Ground-state bootstrap of two coupled Kerr oscillators with three-photon driving

Bosonic modes a and b have, with no cut-off on the number of quanta,
  H = a†²a² − 2a†a − 0.25(a†³ + a³) + b†²b² − 2b†b − 0.25(b†³ + b³) − (a†b† + ab).
Bound its lowest eigenvalue E₀ on both sides.

Bounds, including derived ones, are rounded outwards (lower ones down, upper ones up). Widths and growth factors come from the printed numbers, and keep two significant digits.

H conserves a†a − b†b modulo 3. Means are taken in a ground state, averaged over all phase rotations that fix H, (a, b) → (b, a) and complex conjugation, so they are real. The equations of motion are
  [a, H] = 2a†a² − 0.75a†² − 2a − b†
  [b, H] = 2b†b² − 0.75b†² − a† − 2b
Stationarity, ⟨[O, H]⟩ = 0, gives
  O = ab: 2⟨a†a²b⟩ + 2⟨b†ab²⟩ − 0.75⟨b†a²⟩ − 0.75⟨b†²a⟩ − ⟨a†a⟩ − 4⟨ab⟩ − ⟨b†b⟩ − 1 = 0
  O = a³: 6⟨a†a⁴⟩ − 2.25⟨a†²a²⟩ − 3⟨b†a²⟩ − 4.5⟨a†a⟩ − 1.5 = 0
  O = b³: 6⟨b†b⁴⟩ − 2.25⟨b†²b²⟩ − 3⟨b†²a⟩ − 4.5⟨b†b⟩ − 1.5 = 0
No operator lowers the ground energy, so ⟨O†[H, O]⟩ ≥ 0:
  O = a: −2⟨a†²a²⟩ + 0.75⟨a³⟩ + 2⟨a†a⟩ + ⟨ab⟩ ≥ 0
  O = a†: 2⟨a†²a²⟩ − 0.75⟨a³⟩ + 2⟨a†a⟩ − ⟨ab⟩ − 2 ≥ 0
  O = a†a: 2.25⟨a³⟩ + ⟨ab⟩ ≥ 0
  O = a†b: 2⟨a†²b†a²b⟩ − 2⟨a†b†²ab²⟩ − 0.75⟨b†a³b⟩ + 0.75⟨a†ab³⟩ + ⟨a†a²b⟩ + 4⟨a†b†ab⟩ − ⟨b†ab²⟩ − 2⟨b†²b²⟩ + 0.75⟨b³⟩ + 2⟨ab⟩ ≥ 0

For a short certificate, H equals −10.5 + Σ v†Gv, where the positive pivots of G's Gaussian elimination show that it is a sum of squares:
  v = (ab, b†b, a†a, 1), G = [0.175, 0.251, 0, −1.0699; 0.251, 0.426, −0.1435, −1.34045; 0, −0.1435, 0.733, −1.50775; −1.0699, −1.34045, −1.50775, 10.135], pivots ≈ 0.18, 0.066, 0.42, 0.22
    v†Gv = 0.733a†²a² − 0.112a†b†ab + 0.251(a†b†²b + b†ab²) + 0.426b†²b² − 2.2825a†a − 1.0699(a†b† + ab) − 2.2549b†b + 10.135
  v = (a², b, a†), G = [0.267, −0.0455, −0.25; −0.0455, 0.0229, 0.0324; −0.25, 0.0324, 0.245], pivots ≈ 0.27, 0.015, 0.0040
    v†Gv = 0.267a†²a² − 0.25(a†³ + a³) − 0.0455(a†²b + b†a²) + 0.245a†a + 0.0324(a†b† + ab) + 0.0229b†b + 0.245
  v = (b², a†b, a, b†), G = [0.574, −0.251, −0.109, −0.25; −0.251, 0.112, 0.0455, 0.109; −0.109, 0.0455, 0.0375, 0.0375; −0.25, 0.109, 0.0375, 0.12], pivots ≈ 0.57, 0.0022, 0.015, 0.0039
    v†Gv = 0.112a†b†ab − 0.251(a†b†²b + b†ab²) + 0.574b†²b² + 0.0455(a†²b + b†a²) − 0.25(b†³ + b³) + 0.0375a†a + 0.0375(a†b† + ab) + 0.232b†b + 0.12
So E₀ ≥ −10.5.

By themselves, squares O†O with O above degree 2 add nothing, since their leading terms can't cancel. They count in the rows that impose both ⟨O†O⟩ ≥ 0 and ⟨O†[H, O]⟩ ≥ 0. The table has the least and greatest ⟨H⟩ that the constraints allow, for all O up to a degree, from exactly checked semidefinite duals. The width between them is relative to 1.08, the best upper bound's gain over the best coherent state, whose energy is about −6.831.

constraints | free moments | lower | upper | width | seconds
squares only | 8 | −9.489 | none | — | 0.03
both, degree 2 | 12 | −9.489 | −1.228 | 7.6 | 0.08
both, degree 3 | 29 | −8.050 | −3.731 | 4.0 | 0.2
both, degree 4 | 52 | −7.9123 | −7.228 | 0.63 | 0.7
both, degree 5 | 78 | −7.90923884 | −7.759 | 0.14 | 4
both, degree 6 | 121 | −7.90923821 | −7.90923720 | 9.4×10⁻⁷ | 28

A trial state with 30 oscillator states a mode gives E₀ ≤ −7.90923820. With constraints left out at degree 5, each bound's distance from the opposite end of the best interval, [−7.90923821, −7.90923820], grows by the factor in brackets:

restriction | lower | upper
O above degree 2 only annihilates | −8.689 (×1.2×10⁶) | −2.072 (×39)
O above degree 2 has at most one creation operator | −7.943 (×53000) | −6.942 (×6.4)
no O above degree 2 mixes modes | −7.962 (×82000) | −4.428 (×23)
⟨O†[H, O]⟩ ≥ 0 only to degree 4, stationarity kept | −7.9092466 (×13) | −7.709 (×1.3)
⟨O†O⟩ only to degree 4 | −7.909279 (×64) | −7.689 (×1.5)

With ⟨H⟩ at most the trial state's energy, the constraints bound other means, beside uncertified values.

mean of | certified at degree 5 | an optimum with squares only
a†a | [2.11502, 2.11503] | 2.45
a†²a² | [3.35062, 3.35063] | 4.15
a†b† + ab | [4.22808, 4.22809] | 4.54
a†b†ab | [4.93543, 4.93545] | 6.60

The best coherent state, rounded to a = 1.4 and b = 1.4, gives E₀ ≤ −6.820. On the Fock states |1, 1⟩, |1, 4⟩, |2, 2⟩, |3, 3⟩, |4, 4⟩,
  H = [−4, −0.5√6, −2, 0, 0; −0.5√6, 2, 0, 0, −0.5√6; −2, 0, −4, −3, 0; 0, 0, −3, 0, −4; 0, −0.5√6, 0, −4, 8],
and the vector (0.72, 0.12, 1, 0.51, 0.15) gives E₀ ≤ −6.98. The ratio ⟨a†²a²⟩/⟨a†a⟩² is in [0.7490, 0.7491], so the number distribution is narrower than Poisson's. The covariance of a†a and b†b is positive, in [0.46207, 0.46215].